A Peierls distortion of the spinless t–V model on the frustrated diamond chain at n = 1/6

Spinless fermions move on an infinite one-dimensional lattice with sites A, B, C, D, E and F in each cell. Each cell's bonds, with the far end's cell offset in brackets, are of two types:
  α (sides): A–B, A–C, B–D, C–D, D–E, D–F, E–A(1), F–A(1), with t = 1, V = 2
  β (short diagonals): B–C, E–F, with t = 0.5, V = 1
Coordination numbers are 4 for A and D, and 3 for B, C, E and F.

  H = Σ_bonds [−t T_ij + V n_i n_j],

with T_ij = c†_i c_j + h.c. and n_i = c†_i c_i. There are n = 1/6 fermions per site, or 1 per cell, and e is the ground-state energy per site. A static distortion multiplies t by 1 + u on A–B, A–C, E–A(1) and F–A(1), and by 1 − u on B–D, C–D, D–E and D–F, at an elastic cost Ku² per site, with |u| ≤ 1. For which K does the minimum of Φ = e(u) + Ku² provably lie at u ≠ 0, and where?

Bounds on e, Φ and |u| are rounded outwards (lower ones down, upper ones up), and the limits on K down. Gaps come from the printed numbers.

Lower bounds come from Anderson's argument. In a symmetry-averaged state equivalent terms have equal means, so one cell of H − μ Σ n_i has the same mean as any cluster operator h with the same total coefficient for each type of term. That mean is at least the lowest level of h over all particle numbers. The equivalent sites are A ~ D and B ~ C ~ E ~ F. At u ≠ 0 only the symmetries that keep the distortion count, so some types split. The coefficients are optimized on the sites D0 E0 F0 A1 B1 C1, and then on A0 B0 C0 D0 E0 F0 A1 B1 C1 D1 E1 F1 A2, there with T_ij and n_i n_j allowed on further pairs, in 1 s a point. Sites are named by position, so B1 is site B of cell 1. Upper bounds are from matrix-product states of bond dimension up to 56. The gap between the two is given relative to the energy 0.5403 that the undistorted trial state gains over uncorrelated sites, filled at random. At u = 0 these have energy 0.0833.

At u = 0, with sites numbered from 1 as listed, the coefficients on six sites, at μ = −1.78, round to
  h = −3.08(T_12 + T_13)/2 − 2.28(T_24 + T_34)/2 − 2.64(T_45 + T_46)/2 + 0.21 T_23 − 1.21 T_56 + 5.31(n_1 n_2 + n_1 n_3)/2 + 5.35(n_2 n_4 + n_3 n_4)/2 + 5.34(n_4 n_5 + n_4 n_6)/2 + n_2 n_3 + n_5 n_6 + 1.07 n_1 + 2.49 n_4 + 3.91(n_2 + n_3)/2 + 3.21(n_5 + n_6)/2.
With 0, 1, 2, … fermions the lowest levels are about 0.00, −1.309, −1.312, 2.66, 6.63, 14.63, 28.68. The proved minimum gives e ≥ [−1.3120 − 1.78]/6 ≥ −0.5154. A separate certificate, not shown, has less rounded coefficients, and its own minimum over all particle numbers gives −0.5150.

At u = 0.5, the coefficients on six sites, at μ = −0.77, round to
  h = −2.88(T_24 + T_34)/2 − 3.12(T_45 + T_46)/2 − 2(T_12 + T_13)/2 − 0.35 T_23 − 0.65 T_56 + 4(n_2 n_4 + n_3 n_4)/2 + 4(n_4 n_5 + n_4 n_6)/2 + 8(n_1 n_2 + n_1 n_3)/2 + n_2 n_3 + n_5 n_6 + 0.77 n_4 + 1.62(n_2 + n_3)/2 + 1.46(n_5 + n_6)/2 + 0.77 n_1.
The levels are about 0.00, −2.652, −2.653, 0.07, 3.30, 11.64, 22.62. The proved minimum gives e ≥ [−2.6534 − 0.77]/6 ≥ −0.5706. A separate certificate with less rounded coefficients gives −0.5704.

The table's other lower bounds, including all those on 13 sites, come from separate certificates that are not shown. Unless stated otherwise, what follows uses the better lower bound in each row.
u | lower bound, 6 sites | lower bound, 13 sites | upper bound | gap
0 | −0.5150 | −0.4662 | −0.4570 | 1.7%
0.1 | −0.5173 | −0.4718 | – | –
0.2 | −0.5243 | −0.4860 | −0.4834 | 0.48%
0.3 | −0.5356 | −0.5059 | −0.5048 | 0.20%
0.4 | −0.5511 | −0.5296 | −0.5291 | 0.093%
0.5 | −0.5704 | −0.5559 | −0.5556 | 0.056%
0.6 | −0.5930 | −0.5841 | −0.5840 | 0.019%
0.8 | −0.6468 | −0.6448 | −0.6447 | 0.019%
1 | −0.7097 | −0.7097 | – | –

The lattice distorts if some trial state has Φ below the lower bound at u = 0:
  u = 0.2: (−0.4662 + 0.4834)/0.2² proves it for K < 0.430
  u = 0.3: (−0.4662 + 0.5048)/0.3² proves it for K < 0.428
  u = 0.4: (−0.4662 + 0.5291)/0.4² proves it for K < 0.393
  u = 0.5: (−0.4662 + 0.5556)/0.5² proves it for K < 0.357
  u = 0.6: (−0.4662 + 0.5840)/0.6² proves it for K < 0.327
  u = 0.8: (−0.4662 + 0.6447)/0.8² proves it for K < 0.278
So u ≠ 0 for every K < 0.430. The bound from six sites would reach K < 0.202. If the trial energy at u = 0 were exact, the limit would be 0.660.

A symmetry reverses u, and e is concave in u since H is linear in it. So between grid points e lies above the chords of the lower bounds. At K = 0.34 the best trial state has Φ ≤ −0.5291 + 0.34 × 0.4² ≤ −0.4747.
range of u | slope of the chord | Φ is at least | verdict
0 to 0.1 | −0.056 | −0.4686 | excluded
0.1 to 0.2 | −0.142 | −0.4724 | excluded
0.2 to 0.3 | −0.199 | −0.4754 | possible
0.3 to 0.4 | −0.237 | −0.4762 | possible
0.4 to 0.5 | −0.263 | −0.4752 | possible
0.5 to 0.6 | −0.282 | −0.4709 | excluded
0.6 to 0.8 | −0.3035 | −0.4617 | excluded
0.8 to 1 | −0.3245 | −0.4272 | excluded
Solving for the crossings, and rounding outwards, leaves 0.25 ≤ |u| ≤ 0.43.

At K = 0.24, u = 0.6 gives Φ ≤ −0.4976, which leaves 0.56 ≤ |u| ≤ 0.68. At K = 0.7, u = 0 gives Φ ≤ −0.4570, which leaves |u| ≤ 0.22. At K = 2, u = 0 gives Φ ≤ −0.4570, which leaves |u| ≤ 0.09.